H in a slab of width 21 and in an electric field of 0.015, m = 1: a lower bound from the local energy, built term by term

An electron moves at distance r from a nucleus of charge 1 fixed at the origin. An electric field of 0.015 is parallel to z. A hard wall confines it to −6 ≤ z ≤ 15. E is the lowest level with angular momentum 1 about the z axis. In atomic units
  H = −∇²/2 + V, with V = 3z/200 − 1/r.
A large variational calculation gives E ≈ −0.124325 (computed). The task is to prove a lower bound without a basis set.

The configurations are |z| ≤ r with −6 ≤ z ≤ 15. The lowest state is unique and has no nodes beyond those that its symmetry forces, so it is χ times a function of r and z, where χ = x + iy. As ∇²χ = 0, ∇²(χf) = χΔf, where Δf = ∇²f + 2∇χ·∇f/χ. Then
  |∇r|² = 1, |∇z|² = 1, ∇r·∇z = z/r, Δr = 4/r, Δz = 0.

The local energy of φ = χ exp(−S) is
  W = Hφ/φ = V + ΔS/2 − |∇S|²/2.
For any state ψ of this form, integration by parts gives ⟨ψ|H − W|ψ⟩ = ∫|∇ψ − ψ∇φ/φ|²/2 ≥ 0, so E ≥ inf W (Barta's inequality). Here S must be finite inside the region. It may have cusps, but no kink across a surface, which would add a delta function to W. W is concave in the coefficients of S, so optimizing them is a convex problem with one constraint for each configuration, and only a few constraints are active. Adding a multiple of f to S changes W at the rate Δf/2 − ∇S·∇f. It can raise the best bound by at most its coefficient times the sum of these rates, weighted by the active constraints' Lagrange multipliers. Limits are for ε → 0⁺. Where W diverges, the constraint is that its leading coefficient is not negative, and the rates are those of that coefficient. The rates use the printed coefficients. Multipliers and optimized values are only computed. The multipliers add up to 1, apart from those where W diverges, and negligible ones are left out. “Proved” means that W ≥ the bound, with its denominators cleared, was verified rigorously for all configurations by Bernstein subdivision. Proved bounds are rounded down, and the gaps and their percentages come from the bounds and E as printed.

Start with S = αr + βz + γ ln(6 + z) + δ ln(15 − z), for which
  W = (2α − 1)/r − α²/2 + 3z/200 − δ/(2(15 − z)²) − γ/(2(6 + z)²) − (β − δ/(15 − z) + γ/(6 + z))²/2 − αz(β − δ/(15 − z) + γ/(6 + z))/r.
With δ = 0, γ = −0.35, β = 0.16 and α = 0.51, E ≥ −0.157 is proved, which leaves a gap of 0.033 to the computed E.
At the optimum, the active constraints are:
  (1) r = 1/ε + 3, z = −3 (far away, at 90° to +z): W → −α²/2 − β²/2 − βγ/3 + βδ/18 − γ²/18 + γδ/54 − δ²/648 − γ/18 − δ/648 − 9/200, multiplier 0.39
  (2) r = 4.5, z = −4.5 (along −z): multiplier 0.33
  (3) r = 1.3, z = 1.3 (along +z): multiplier 0.28
  (4) r = 15, z = 15 − ε (at the wall, along +z): ε²W → −δ²/2 − δ/2, multiplier 0.0042
Constraint (1) lies on r = 1/ε − z, where
  W → −α²/2 + 3z/200 − δ/(2(15 − z)²) − γ/(2(6 + z)²) − (β − δ/(15 − z) + γ/(6 + z))²/2.

Each new term comes from a scan of simple ones, with constants sized from the variational wave function. Every candidate in turn is added, with all the coefficients roughly optimized, and one is picked by how much of the gap it closes, with a penalty for a long Δf. The other candidates shown are sampled afterwards, favouring those that gain, but leaving out any that beat it or nearly tie. Pairs of the candidates shown are tried too, though some may be skipped. A pair is kept only if it looks clearly better than those tried that include the term picked and have no tiny coefficient. The search also tries dropping a term that it added earlier, or changing any constant in it. These tries are reported only when they are adopted.

Round 1. About 45 candidates are tried for a term ηf, including these:
  f = ln(5 + r − z), Δf = 4/(r(5 + r − z)) − 2/(5 + r − z)² + 2z/(r(5 + r − z)²).
  f = z³/(20 + r)³, Δf = 6z/(20 + r)³ − 30z³/(r(20 + r)⁴) + 12z³/(20 + r)⁵.
  f = z²/(5 + r), Δf = 2/(5 + r) − 8z²/(r(5 + r)²) + 2z²/(5 + r)³.
  f = rz, Δf = 6z/r. It makes ε²W → −η²/2 at r = 1/ε, z = 0, so η = 0.
With all the coefficients optimized again:
  f | rates at (1), (2), (3), (4) | weighted sum | best η | bound
  ln(5 + r − z) | 0, −0.062, 0.31, 0 | 0.066 | 0.60 | −0.137
  z³/(20 + r)³ | 0, 0.0018, −0.000023, 0 | 0.00059 | 15 | −0.149
  z²/(5 + r) | 0, −0.49, −0.20, 0 | −0.22 | −0.16 | −0.138
Keep ln(5 + r − z), so that S = αr + βz + γ ln(6 + z) + δ ln(15 − z) + η ln(5 + r − z).
With η = 0.6, δ = 0, γ = −0.3, β = 0.236 and α = 0.43, E ≥ −0.137 is proved, which leaves a gap of 0.013.
At the optimum, the active constraints are:
  (1) r = 3.4, z = 1.1 (at 71° to +z): multiplier 0.54
  (2) r = 4.1, z = −4.1 (along −z): multiplier 0.32
  (3) r = 9.1, z = −2.9 (at 109° to +z): multiplier 0.14
  (4) r = 15, z = 15 − ε (at the wall, along +z): ε²W → −δ²/2 − δ/2, multiplier 0.0017
Constraint (2) lies on r = −z, where
  W = (1 − 2α)/z + 3z/200 − δ/(2(15 − z)²) − 2η/(z(5 − 2z)) − 2η/(5 − 2z)² − γ/(2(6 + z)²) − (α − β + δ/(15 − z) + 2η/(5 − 2z) − γ/(6 + z))²/2.

Round 2. About 45 candidates are tried for a term ζf, including these:
  f = z³/(5 + r)³, Δf = 6z/(5 + r)³ − 30z³/(r(5 + r)⁴) + 12z³/(5 + r)⁵.
  f = z², Δf = 2.
  f = z²/(5 + r).
  f = z³/r², Δf = 6z/r² − 14z³/r⁴.
With all the coefficients optimized again:
  f | rates at (1), (2), (3), (4) | weighted sum | best ζ | bound
  z³/(5 + r)³ | 0.0033, 0.030, −0.0027, 0 | 0.011 | 0.47 | −0.1331
  z² | 0.39, −2.6, 0.74, 0 | −0.52 | −0.011 | −0.1344
  z²/(5 + r) | 0.038, −0.37, 0.055, 0 | −0.090 | −0.075 | −0.1339
  z³/r² | 0.17, 1.4, −0.095, 0 | 0.53 | 0.010 | −0.1333
Keep z³/(5 + r)³, so that S = αr + βz + γ ln(6 + z) + δ ln(15 − z) + η ln(5 + r − z) + ζz³/(5 + r)³.
With ζ = 0.5, η = 0.7, δ = 0, γ = −0.53, β = 0.275 and α = 0.42, E ≥ −0.1333 is proved, which leaves a gap of 0.0090.
At the optimum, the active constraints are:
  (1) r = 3.5, z = −0.8 (at 103° to +z): multiplier 0.31
  (2) r = 4.8, z = −3 (at 129° to +z): multiplier 0.31
  (3) r = 3.8, z = 2.8 (at 43° to +z): multiplier 0.27
  (4) r = 4.1, z = −4.1 (along −z): multiplier 0.11
  (5) r = 15, z = 15 − ε (at the wall, along +z): ε²W → −δ²/2 − δ/2, multiplier 0.0031

Round 3. About 45 candidates are tried for a term κf, including these:
  f = ln(10 + r²), Δf = 10/(10 + r²) − 4r²/(10 + r²)².
  f = ln(100 + r²), Δf = 10/(100 + r²) − 4r²/(100 + r²)².
  f = z/(20 + r)², Δf = 6z/(20 + r)⁴ − 12z/(r(20 + r)³).
  f = z/(5 + r)², Δf = 6z/(5 + r)⁴ − 12z/(r(5 + r)³).
With all the coefficients optimized again:
  f | rates at (1), (2), (3), (4), (5) | weighted sum | best κ | bound
  ln(10 + r²) | 0.027, −0.020, −0.035, −0.017, 0 | −0.0092 | −0.12 | −0.1323
  ln(100 + r²) | 0.013, 0.0030, 0.00057, 0.0044, 0 | 0.0056 | 0.53 | −0.1307
  z/(20 + r)² | 0.000065, 0.00044, −0.00094, 0.00097, 0 | 0.0000095 | no gain (meaning under about 1% of what is left to gain)
  z/(5 + r)² | 0.000734, 0.00270, −0.00657, 0.00678, 0 | 0.000036 | no gain
Keep ln(100 + r²), so that S = αr + βz + γ ln(6 + z) + δ ln(15 − z) + η ln(5 + r − z) + ζz³/(5 + r)³ + κ ln(100 + r²).
With κ = 0.5, ζ = 0.5, η = 0.8, δ = 0, γ = −0.56, β = 0.293 and α = 0.377, E ≥ −0.131 is proved, which leaves a gap of 0.0067.
At the optimum, the active constraints are:
  (1) r = 7.3, z = −2.2 (at 108° to +z): multiplier 0.33
  (2) r = 2.2, z = −0.9 (at 114° to +z): multiplier 0.26
  (3) r = 4.7, z = 3.3 (at 45° to +z): multiplier 0.26
  (4) r = 4.2, z = −4.2 (along −z): multiplier 0.15
  (5) r = 15, z = 15 − ε (at the wall, along +z): ε²W → −δ²/2 − δ/2, multiplier 0.0032

Round 4. About 35 candidates are tried for a term νf, including these:
  f = 1/(10 + r + z), Δf = −40/(r(10 + r + z)³).
  f = z²/(100 + r²), Δf = 2/(100 + r²) − 18z²/(100 + r²)² + 8r²z²/(100 + r²)³.
  f = r²/(20 + r), Δf = 10/(20 + r) − 8r/(20 + r)² + 2r²/(20 + r)³.
  f = z²/(10 + r²), Δf = 2/(10 + r²) − 18z²/(10 + r²)² + 8r²z²/(10 + r²)³.
  f = r², Δf = 10. It makes ε²W → −2ν² at r = 1/ε, z = 0, so ν = 0.
  f = z³/(20 + r)², Δf = 6z/(20 + r)² − 20z³/(r(20 + r)³) + 6z³/(20 + r)⁴.
With all the coefficients optimized again:
  f | rates at (1), (2), (3), (4), (5) | weighted sum | best ν | bound
  1/(10 + r + z) | 0.00097, −0.0036, 0.0027, −0.0048, 0 | −0.00063 | −4.6 | −0.1294
  z²/(100 + r²) | 0.0049, 0.0071, −0.021, −0.034, 0 | −0.0071 | −0.57 | −0.1289
  r²/(20 + r) | −0.063, 0.12, −0.041, 0.011, 0 | 0.0014 | no gain
  z²/(10 + r²) | 0.013, 0.033, −0.076, −0.17, 0 | −0.032 | −0.059 | −0.1299
  z³/(20 + r)² | −0.0077, −0.0047, −0.012, 0.033, 0 | −0.0019 | −0.53 | −0.1302
Keep z²/(100 + r²), so that S = αr + βz + γ ln(6 + z) + δ ln(15 − z) + η ln(5 + r − z) + ζz³/(5 + r)³ + κ ln(100 + r²) + νz²/(100 + r²).
With ν = −0.6, κ = 0.5, ζ = 0.64, η = 0.6, δ = −0.3, γ = −0.786, β = 0.286 and α = 0.401, E ≥ −0.1291 is proved, which leaves a gap of 0.0048.
At the optimum, the active constraints are:
  (1) r = 2.54, z = −0.36 (at 98° to +z): multiplier 0.4296
  (2) r = 7.4, z = −1.3 (at 100° to +z): multiplier 0.41
  (3) r = 4.7, z = −4.7 (along −z): multiplier 0.08
  (4) r = 4, z = 3.4 (at 32° to +z): multiplier 0.08
  (5) r = 14, z = 14 (along +z): multiplier 0.0004

Round 5. About 35 candidates are tried for a term τf, including these:
  f = 1/(1 + r + z), Δf = −4/(r(1 + r + z)³).
  f = z⁴/(2 + r), Δf = 12z²/(2 + r) − 12z⁴/(r(2 + r)²) + 2z⁴/(2 + r)³.
  f = ln(1 + r + z), Δf = 4/(r(1 + r + z)) − 2/(1 + r + z)² − 2z/(r(1 + r + z)²).
  f = z⁴, Δf = 12z².
  f = r²/(20 + r).
  f = z²/r, Δf = 2/r − 6z²/r³.
One more from the sample is left out, because its weighted sum of rates is unreliable.
With all the coefficients optimized again:
  f | rates at (1), (2), (3), (4), (5) | weighted sum | best τ | bound
  1/(1 + r + z) | 0.026, 0.0090, −0.43, 0.016, 0.0023 | −0.018 | −0.031 | −0.1285
  z⁴/(2 + r) | 0.17, 1.1, −32, −6.0, −510 | −2.7 | −0.00095 | −0.1277
  ln(1 + r + z) | 0.0020, −0.048, 0.43, −0.11, −0.066 | 0.0068 | 0.030 | −0.1288
  z⁴ | 0.78, 10, −180, −20, −9700 | −15 | −0.00013 | −0.1281
  r²/(20 + r) | 0.099, −0.076, −0.090, −0.012, −0.54 | 0.0030 | no gain
  z²/r | 0.39, 0.14, −1.2, −0.80, −1.1 | 0.065 | 0.0029 | −0.1288
Keep z⁴/(2 + r), so that S = αr + βz + γ ln(6 + z) + δ ln(15 − z) + η ln(5 + r − z) + ζz³/(5 + r)³ + κ ln(100 + r²) + νz²/(100 + r²) + τz⁴/(2 + r).
With τ = −0.0009, ν = −0.9, κ = 0.5, ζ = 0.6, η = 0.6, δ = −0.9, γ = −0.945, β = 0.267 and α = 0.402, E ≥ −0.1279 is proved, which leaves a gap of 0.0036.

In all, S = 0.402r + 0.267z − 0.945 ln(6 + z) − 0.9 ln(15 − z) + 0.6 ln(5 + r − z) + 0.6z³/(5 + r)³ + 0.5 ln(100 + r²) − 0.9z²/(100 + r²) − 0.0009z⁴/(2 + r)
gives E ≥ −0.1279. The gap is 11% of the first one. Optimized, all the terms give −0.1277, and leaving out one that was added earlier would give:
  without ln(5 + r − z): −0.1338
  without z³/(5 + r)³: −0.1287
  without ln(100 + r²): −0.1294
  without z²/(100 + r²): −0.1305